He₂³⁺ at a bond length of 4, lowest πu state: finding a lower bound with a short, complete proof

An electron moves around two fixed nuclei on the z axis: A, of charge 2, at z = −2, and B, of charge 2, at z = 2. Its distances are a from A and b from B. E is the lowest level with angular momentum 1 about the z axis. In atomic units, without the constant Coulomb energy between A and B,
  H = −∇²/2 + V, with V = −2/a − 2/b.
A large variational calculation gives a computed E, which guides the searches but is not used in the proofs. The task is to prove a lower bound without a basis set, and to find an upper bound.

The configurations are |a − b| ≤ 4 ≤ a + b. Let c = (a² + b² − 16)/(2ab), the cosine of the angle between the directions to A and B. The lowest state is unique and has no nodes beyond those that its symmetry forces, so it is χ times a function of a and b that is symmetric in a and b, where χ = x + iy. As ∇²χ = 0, ∇²(χf) = χΔf, where Δf = ∇²f + 2∇χ·∇f/χ. Then
  |∇a|² = 1, |∇b|² = 1, ∇a·∇b = c, Δa = 4/a, Δb = 4/b.

The local energy of φ = χ exp(−S) is
  W = Hφ/φ = V + ΔS/2 − |∇S|²/2.
For any state ψ of this form, integration by parts gives ⟨ψ|H − W|ψ⟩ = ∫|∇ψ − ψ∇φ/φ|²/2 ≥ 0, so E ≥ inf W (Barta's inequality). Here S must be finite inside the region. It may have cusps, but no kink across a surface, which would add a delta function to W. To be checked by hand, the proof must be short, so allow at most 25 terms in the numerator of W minus a constant, as one fraction in a and b. Limits are for ε → 0⁺. Proved bounds are rounded outwards, the window comes from the printed bounds, and its percentage is rounded up.

A beam search adds simple terms to S one at a time, within that limit, with constants sized from the variational calculation. At each step it keeps up to three forms of S, judged by their gap to the computed E and the length of the numerator, and in all it tries about 19. The steps below retrace the winning form, and show in hindsight that all but the last fall short of the final bound. Each new term is compared with others that are picked afterwards, from those that do clearly worse, or from the best few of those that are too long for the search.

Start with S = α(a + b), for which
  W = 2(α − 1)/a + 2(α − 1)/b − α² − α²c.
A search over simple configurations finds a few that bound inf W from above.
  At a = 4 + ε, b = ε (at B), εW tends to C₁ = 2α − 2, which must not be negative.
  At a = 5, b = 1 (on the axis, on the side of B), W is W₁ = −2α² + 12α/5 − 12/5.
So inf W ≤ W₁ + C₁ = −2α² + 22α/5 − 22/5 = −99/50 − (10α − 11)²/50. Whatever the coefficients, that is at most −1.98.

Some candidates for a term βf, with all the coefficients optimized (computed):
  f | terms in the numerator | best β | inf W
  a/(5 + a) + b/(5 + b) | 46 | 11 | −1.27
  ab/(a + b) | 20 | 1.4 | −1.17
  (a − b)² | 11 | −0.059 | −1.07
The winning form has f = (a − b)², for which Δf = 20 − 8a/b − 8b/a − 4c, so that S = α(a + b) + β(a − b)² and
  W = 2(α − 1)/a + 4β(a − b)/a + 2(α − 1)/b − 4β(a − b)/b + 2β − 2βc − (α + 2β(a − b))²/2 − (α − 2β(a − b))²/2 − c(α + 2β(a − b))(α − 2β(a − b)).
A search over simple configurations finds a few that bound inf W from above.
  At a = 4.5, b = 1.5 (on the side of B), W is W₁ = −40α²/27 − 56β²/3 + 16α/9 − 116β/27 − 16/9.
  At a = 4, b = 2 (on the side of B), W is W₂ = −5α²/4 − 12β² + 3α/2 − β/2 − 3/2.
So inf W ≤ 7W₁/25 + 18W₂/25 = −71α²/54 − 208β²/15 + 71α/45 − 211β/135 − 71/45, which is concave. Whatever the coefficients, that is at most −1.0604.

Some candidates for a term γf, with all the coefficients optimized (computed):
  f | terms in the numerator | best γ | inf W
  ln(a + b) | 22 | −0.29 | −1.0574
  a² + b² | 15 | no gain (meaning under about 1% of what is left to gain)
  ab/(10 + ab) | 45 | −0.50 | −1.0555
  ln(10 + (a − b)²) | 37 | −0.24 | −1.0534
The winning form has f = ln(a + b), for which Δf = 4/(a(a + b)) + 4/(b(a + b)) − 2(1 + c)/(a + b)², so that S = α(a + b) + β(a − b)² + γ ln(a + b).
The optimum has α ≈ 0.691, β ≈ −0.0583 and γ ≈ −0.290. To leave room to round the coefficients, aim for E ≥ −1.06.

Round the coefficients to fractions one at a time, optimizing the rest again. Repeat with larger denominators, and keep the shortest proof found. With S = 69(a + b)/100 − 3(a − b)²/50 − 7 ln(a + b)/25,
  ∂S/∂a = 69/100 − 3(a − b)/25 − 7/(25(a + b)) = (−28 + 69a + 69b − 12a² + 12b²)/(100(a + b))
  ∂S/∂b = 69/100 + 3(a − b)/25 − 7/(25(a + b)) = (−28 + 69a + 69b + 12a² − 12b²)/(100(a + b))
  ΔS = 69/(25a) − 12(a − b)/(25a) + 69/(25b) + 12(a − b)/(25b) + 6(c − 1)/25 − 28/(25a(a + b)) − 28/(25b(a + b)) + 14(1 + c)/(25(a + b)²)
Multiply W + 1.06 by D = 20000ab(a + b)², which is positive, one part at a time:
  D(V + 1.06) = −40000a³ − 120000a²b − 120000ab² − 40000b³ + 21200a³b + 42400a²b² + 21200ab³
  DΔS/2 = −44800 − 27600a² − 55200ab − 27600b² + 27600a³ + 82800a²b + 82800ab² + 27600b³ + 6000a⁴ − 12000a²b² + 6000b⁴
  D|∇S|²/2 = ab(−28 + 69a + 69b − 12a² + 12b²)² + (−16 + a² + b²)(−28 + 69a + 69b + 12a² − 12b²)(−28 + 69a + 69b − 12a² + 12b²) + ab(−28 + 69a + 69b + 12a² − 12b²)²
    = −12544 + 61824a + 61824b − 75392a² − 150784ab − 75392b² − 3864a³ − 11592a²b − 11592ab² − 3864b³ + 7065a⁴ + 19044a³b + 23958a²b² + 19044ab³ + 7065b⁴ − 144a⁶ + 288a⁵b + 144a⁴b² − 576a³b³ + 144a²b⁴ + 288ab⁵ − 144b⁶
  N = D(W + 1.06) = −32256 − 61824a − 61824b + 47792a² + 95584ab + 47792b² − 8536a³ − 25608a²b − 25608ab² − 8536b³ − 1065a⁴ + 2156a³b + 6442a²b² + 2156ab³ − 1065b⁴ + 144a⁶ − 288a⁵b − 144a⁴b² + 576a³b³ − 144a²b⁴ − 288ab⁵ + 144b⁶
W is lowest near a = 4.4, b = 2, so try simple squares, including some that are small there, along with factors that can't be negative in any configuration, and choose among them by linear programming:
  N = 36(11 − 2a² + 4ab − 2b²)²(a² + 2ab + b²) + 400(6 − a − b)²(a + b)(−4 + a + b) + (13 − 2a − 2b)²(149 + 103a + 103b)(−4 + a + b)/3 + (4 + a − b)(4 − a + b)(81 + 55a² + 90ab + 55b²)/3 + 2660/3 + 261a + 261b + 10a²/3 + 16ab/3 + 10b²/3 + 80a²b²/3
In the final forms, every term is a product of squares and of factors that are nonnegative in the allowed ranges, so W ≥ −1.06 everywhere, and E ≥ −1.06.

For an upper bound, try ψ = χP exp(−S), with S = α(a + b) and P a polynomial. With the parameters optimized (computed), a constant polynomial gives −1.0124.
For one more term in it, eight candidates are tried. The best, and a few of those that do clearly worse, would give:
  (a + b)²: −1.0126
  (a − b)²: −1.0374
  a⁴ + b⁴: −1.0360
  (a − b)⁴: −1.0325
  ab: −1.0157
Keep (a − b)².

Take S = 7(a + b)/11 and P = 12 + (a − b)². By the variational principle E ≤ ⟨WP² + |∇P|²/2⟩/⟨P²⟩, where ⟨X⟩ is the mean of X with weight |χ|² exp(−2S). Here
  W = V + ΔS/2 − |∇S|²/2 = −8/(11a) − 8/(11b) − 49(1 + c)/121
  P² = 144 + 24a² − 48ab + 24b² + a⁴ − 4a³b + 6a²b² − 4ab³ + b⁴
  |∇P|²/2 = 4a² − 8ab + 4b² − 4a²c + 8abc − 4b²c
Put a = 2(λ + μ) and b = 2(λ − μ). The volume element times |χ|² is proportional to (1 − μ²)(λ² − 1)(λ² − μ²), with μ from −1 to 1 and λ from 1 to ∞. Every integrand is then a polynomial times exp(−kλ), and the integrals Aₙ of λⁿ exp(−kλ) obey Aₙ = A₀ + nAₙ₋₁/k.
With the exact means, ⟨P²⟩ ≈ 229.535 and ⟨WP² + |∇P|²/2⟩ ≈ −238.107, which proves E ≤ −1.0373.

Together, −1.06 ≤ E ≤ −1.0373, a window of 0.0227. The continuum for this symmetry starts at 0, so the state is bound, and the window is at most 2.2% of its binding energy.